Order of two Bloch levels at k = (1/2, 0, 1/2) in a rhombohedral lattice with space group R3̄m

A particle in the infinite continuum has H = −∇² + V, with

V = −0.2 C₁
C₁ = cos(x + z) + cos(y − z) + cos(x − y − z)

The coordinates are the phases bᵢ·r of the conventional cell's reciprocal basis, so ∇² = ∂x² + ∂x∂y + ∂y² + 0.1∂z², with energies in units of ħ²b₁²/2m. Reciprocal vectors G = (h, j, l) have integer entries with j + l − h divisible by 3, and |G|² = h² + hj + j² + 0.1l².

At Bloch vector k = (1/2, 0, 1/2), sector A is odd under (x, y, z) → (−x, −x + y, −z) and (−x, −y, −z). Sector B is even under (−x, −x + y, −z) and (x, x − y, z). Bound their lowest levels, E_A and E_B, and Δ = E_B − E_A.

Bounds are rounded outwards (lower ones down, upper ones up). Percentages, and bounds on Δ for this V, come from the printed numbers.

Term by term, V ≥ v = −(0.2×3) = −0.6.

Sector A has symmetrized waves of kinetic energy 0.275, 0.875, 0.975, …, of which eight are needed.

function | kinetic energy t | mean square
f₁ = sin(x/2 + z/2) | 0.275 | 1/2
f₂ = sin(x/2 − 5z/2) | 0.875 | 1/2
f₃ = cos(x/2 − y) sin(3z/2) | 0.975 | 1/4
f₄ = sin(3x/2 − y − z/2) + sin(x/2 + y − z/2) | 1.775 | 1
f₅ = sin(3x/2 − y + 5z/2) + sin(x/2 + y + 5z/2) | 2.375 | 1
f₆ = sin(3x/2 + 3z/2) | 2.475 | 1/2
f₇ = sin(3x/2 − 2y + z/2) − sin(x/2 − 2y − z/2) | 3.275 | 1
f₈ = sin(3x/2 − 2y − 5z/2) − sin(x/2 − 2y + 5z/2) | 3.875 | 1

C₁f₁ = −(1/2) f₁ + f₃ + (1/2) f₄ + (1/2) f₆
Vf₁ = 0.1 f₁ − 0.2 f₃ − 0.1 f₄ − 0.1 f₆
C₁f₃ = (1/2) f₁ − (1/2) f₂ − (1/4) f₄ + (1/4) f₅ + (1/4) f₇ − (1/4) f₈
Vf₃ = −0.1 f₁ + 0.1 f₂ + 0.05 f₄ − 0.05 f₅ − 0.05 f₇ + 0.05 f₈

So f₁ has energy θ = 0.275 + 0.1 = 0.375, and squared couplings (after normalization) w₃ = 0.2²/2 = 0.02, w₄ = 0.1²×2 = 0.02 and w₆ = 0.1² = 0.01. Orthogonal to f₁ and f₃, H ≥ t + v ≥ 0.875 − 0.6 = 0.275. So E = 0.239 is a lower bound if the Schur complement of H − E on f₁ and f₃ is nonnegative. Each other function lowers that by at most the product of its couplings over t + v − E, which leaves 1/2 × [[a, b], [b, c]], with
a = 0.136 − 0.02/0.936 − 0.01/1.636 ≥ 0.1085
c = 0.368 − 0.01/0.036 − 0.005/0.936 − 0.005/1.536 − 0.005/2.436 − 0.005/3.036 ≥ 0.0779
|b| = |−0.1 + 0.01/0.936| ≤ 0.0894
As a > 0 and ac ≥ b², E_A ≥ 0.239. From above, f₁ + u f₃ has energy (0.375 − 0.2 u + 0.4875 u²)/(1 + 0.5 u²), and u = 0.32 gives E_A ≤ 0.344.

Sector B starts at t = 0.275, 0.875, 0.975, …, of which eight are needed.

function | t | mean square
g₁ = cos(x/2 + z/2) | 0.275 | 1/2
g₂ = cos(x/2 − 5z/2) | 0.875 | 1/2
g₃ = cos(x/2 − y) cos(3z/2) | 0.975 | 1/4
g₄ = cos(3x/2 − y − z/2) + cos(x/2 + y − z/2) | 1.775 | 1
g₅ = cos(3x/2 − y + 5z/2) + cos(x/2 + y + 5z/2) | 2.375 | 1
g₆ = cos(3x/2 + 3z/2) | 2.475 | 1/2
g₇ = cos(3x/2 − 2y + z/2) + cos(x/2 − 2y − z/2) | 3.275 | 1
g₈ = cos(3x/2 − 2y − 5z/2) + cos(x/2 − 2y + 5z/2) | 3.875 | 1

C₁g₁ = (1/2) g₁ + g₃ + (1/2) g₄ + (1/2) g₆
Vg₁ = −0.1 g₁ − 0.2 g₃ − 0.1 g₄ − 0.1 g₆
C₁g₃ = (1/2) g₁ + (1/2) g₂ + (1/4) g₄ + (1/4) g₅ + (1/4) g₇ + (1/4) g₈
Vg₃ = −0.1 g₁ − 0.1 g₂ − 0.05 g₄ − 0.05 g₅ − 0.05 g₇ − 0.05 g₈

Here θ = 0.275 − 0.1 = 0.175, and w₃ = 0.2²/2 = 0.02, w₄ = 0.1²×2 = 0.02 and w₆ = 0.1² = 0.01. Keeping g₁ and g₃, with E = 0.1166 below 0.875 − 0.6:
a = 0.0584 − 0.02/1.0584 − 0.01/1.7584 ≥ 0.03381
c = 0.4292 − 0.01/0.1584 − 0.005/1.0584 − 0.005/1.6584 − 0.005/2.5584 − 0.005/3.1584 ≥ 0.35479
|b| = |−0.1 − 0.01/1.0584| ≤ 0.10945
As a > 0 and ac ≥ b², E_B ≥ 0.1166. From above, g₁ + u g₃ has energy (0.175 − 0.2 u + 0.4875 u²)/(1 + 0.5 u²), and u = 0.24 gives E_B ≤ 0.1508.

So far −0.2274 ≤ Δ ≤ −0.0882, which already puts B lower. Now let P project on a sector's n functions of least kinetic energy, listed above or not. Ritz's upper bound ignores the rest. Schur's lower bound keeps the couplings to them, but lowers V to −0.6 among them. Aronszajn's lowers W = V + 0.6 ≥ 0 to WP(PWP)⁻¹PW, and also bounds the second level, which Temple's inequality needs.

sector | n | Ritz (upper) | Schur | Aronszajn | Temple | (upper − best lower)/splitting | time
A | 1 | 0.38 | 0.21 | 0.23 | no bound | 76% | 5 ms
A | 3 | 0.342 | 0.318 | 0.319 | 0.277 | 12% | 5 ms
A | 8 | 0.32738 | 0.32673 | 0.32675 | 0.32341 | 0.32% | 5 ms
A | 19 | 0.326879 | 0.326860 | 0.326860 | 0.326666 | 0.0097% | 6 ms
A | 43 | 0.32686224 | 0.32686218 | 0.32686218 | 0.32686117 | 3.0×10⁻⁵% | 8 ms
B | 1 | 0.175 | 0.082 | 0.094 | −0.326 | 41% | 5 ms
B | 3 | 0.150 | 0.120 | 0.122 | 0.088 | 14% | 5 ms
B | 8 | 0.13043 | 0.12991 | 0.12993 | 0.12804 | 0.25% | 5 ms
B | 19 | 0.130015 | 0.129986 | 0.129987 | 0.129799 | 0.014% | 5 ms
B | 43 | 0.12998963 | 0.12998956 | 0.12998956 | 0.12998879 | 3.6×10⁻⁵% | 8 ms

Hence −0.19687268 ≤ Δ ≤ −0.19687255, and B is lower. Among all the levels at this k (uncertified), E_A is band 2 and E_B is band 1.

First-order perturbation theory gives Δ = −0.2. Second order gives 0.375 − 0.02/0.7 − 0.02/1.5 − 0.01/2.2 ≈ 0.32855 for A, which is provably too high, by about 0.86% of |Δ|. For B it gives 0.175 − 0.02/0.7 − 0.02/1.5 − 0.01/2.2 ≈ 0.12855, which is provably too low, by about 0.73% of |Δ|.

With λV in place of V, second order predicts Δ ≈ −0.2 λ.

λ | predicted | certified Δ
−1 | 0.200 | [0.196, 0.197]
0.25 | −0.0500 | [−0.0500, −0.0499]
0.5 | −0.100 | [−0.0997, −0.0996]
1 | −0.200 | [−0.197, −0.196]
2 | −0.400 | [−0.369, −0.368]
4 | −0.800 | [−0.572, −0.571]